Quantum free energy of a crystal with the three-sublattice triangular structure at T = 1/2

An infinite planar crystal has lattice vectors (1, 1) and (−1, 2) along two unit axes at 60°, with A of mass 1 at (0, 0), B of mass 3 at (1, 0) and C of mass 6 at (2, 0). Each pair along a unit vector n has energy ½κ(n·(u − u′))² in its in-plane displacements, with κ = 1 at distance 1. With ħ and Boltzmann's constant 1, bound W, the excess of the quantum over the classical free energy per mode.

Bounds are rounded outwards (lower ones down, upper ones up), and the gaps between them come from the printed numbers.

W is the mean of g = T ln(sinh y/y), y = √x, over the eigenvalues x = ω² of D, the matrix of force constants with each row divided by the mass of its site. As a sum of T ln(1 + x/ν²) over Matsubara frequencies ν, g(x) has derivatives of alternating sign. Since (a − b)² ≤ 2a² + 2b² for each spring, x is at most twice the highest ω² of one atom with the rest clamped, so x ≤ 6.

Site A has three springs to mass 6 and three springs to mass 3, so its own block of D has eigenvalues 3, 3 and it adds to tr D² 2×3² + 3×1/6 + 3×1/3 = 39/2.
Site B has three springs to mass 6 and three springs to mass 1, so its own block of D has eigenvalues 1, 1 and it adds to tr D² 2×1² + 3×1/18 + 3×1/3 = 19/6.
Site C has three springs to mass 3 and three springs to mass 1, so its own block of D has eigenvalues 1/2, 1/2 and it adds to tr D² 2×(1/2)² + 3×1/18 + 3×1/6 = 7/6.

For k = 0, 1, …, the moments mₖ = ⟨xᵏ⟩ begin 1, 3/2, 143/36, 149/12, 26311/648, 232537/1728, 20910299/46656. The means of (6 − x)xᵏ begin 9/2, 181/36, 137/12, 21965/648, 62813/576, 16760695/46656.

A Gauss, Radau or Lobatto rule replaces the spectrum by a few weighted nodes with the same moments up to order K, fixing none, one or both ends of x's range as nodes. The others are the roots of a polynomial that is orthogonal under the weight which vanishes at those ends. The rule integrates a Hermite interpolant of g, whose remainder has one sign, so rules with a node at 0 give lower bounds and the others upper bounds.
K = 1: Lobatto gives (3/4) g(0) + (1/4) g(6), so W ≥ 0.106.
   Gauss gives g(3/2), so W ≤ 0.120.
K = 2: Radau gives (62/143) g(0) + (81/143) g(143/54), so W ≥ 0.11551.
   Radau gives (729/791) g(181/162) + (62/791) g(6) ≈ 0.082823 + 0.033429, so W ≤ 0.11626.
K = 3: Lobatto gives 0.3810 g(0) + 0.593728 g(411/181) + 0.0253018 g(6) ≈ 0 + 0.1048947 + 0.0107910, so W ≥ 0.115685.
   Gauss, from the roots of 72x² − 270x + 119, gives 0.637377 g((45 − √1073)/24) + 0.3626234 g((45 + √1073)/24) ≈ 0.0266495 + 0.0890862, so W ≤ 0.115736.
K = 4: Radau, from the roots of 66402x² − 270216x + 165911, gives 0.1468 g(0) + 0.51875 g(0.75352) + 0.334486 g(3.31587) ≈ 0 + 0.031793 + 0.083938, so W ≥ 0.115731.
   Radau, from the roots of 608778x² − 2219292x + 935087, gives 0.6234506 g(0.4861856) + 0.3739957 g(3.159301) + 0.0025537 g(6) ≈ 0.0248622 + 0.0897811 + 0.0010891, so W ≤ 0.115733.

Gaps are relative to the last row's midpoint, W ≈ 0.116.
K | W ≥ | W ≤ | gap/W
5 | 0.115731276 | 0.115731336 | 5.2×10⁻⁵%
6 | 0.1157313224 | 0.1157313262 | 3.3×10⁻⁶%
These rules and 18 exact moments took 0.2 s. The Wigner–Kirkwood series begins 1/8 − 143/12960 + 149/68040 − 26311/48988800 ≈ 0.1156. Over a range of T, K = 6 gives:
T | W ≥ | W ≤
2 | 0.031079 | 0.031080
1 | 0.061185 | 0.061186
1/2 | 0.115731 | 0.115732
1/4 | 0.198088 | 0.198091
1/8 | 0.29237 | 0.29257

Doubling the mass of every C changes the moments to 1, 17/12, 547/144, 2269/192, 791975/20736, …, and K = 6 then gives 0.1091875508 ≤ W′ ≤ 0.1091875541. The reduced isotopic partition-function ratio r per C has ln r = 6(W − W′)/T, so 0.078525219 ≤ ln r ≤ 0.078525305, where Bigeleisen and Mayer's first-order formula gives 0.0833.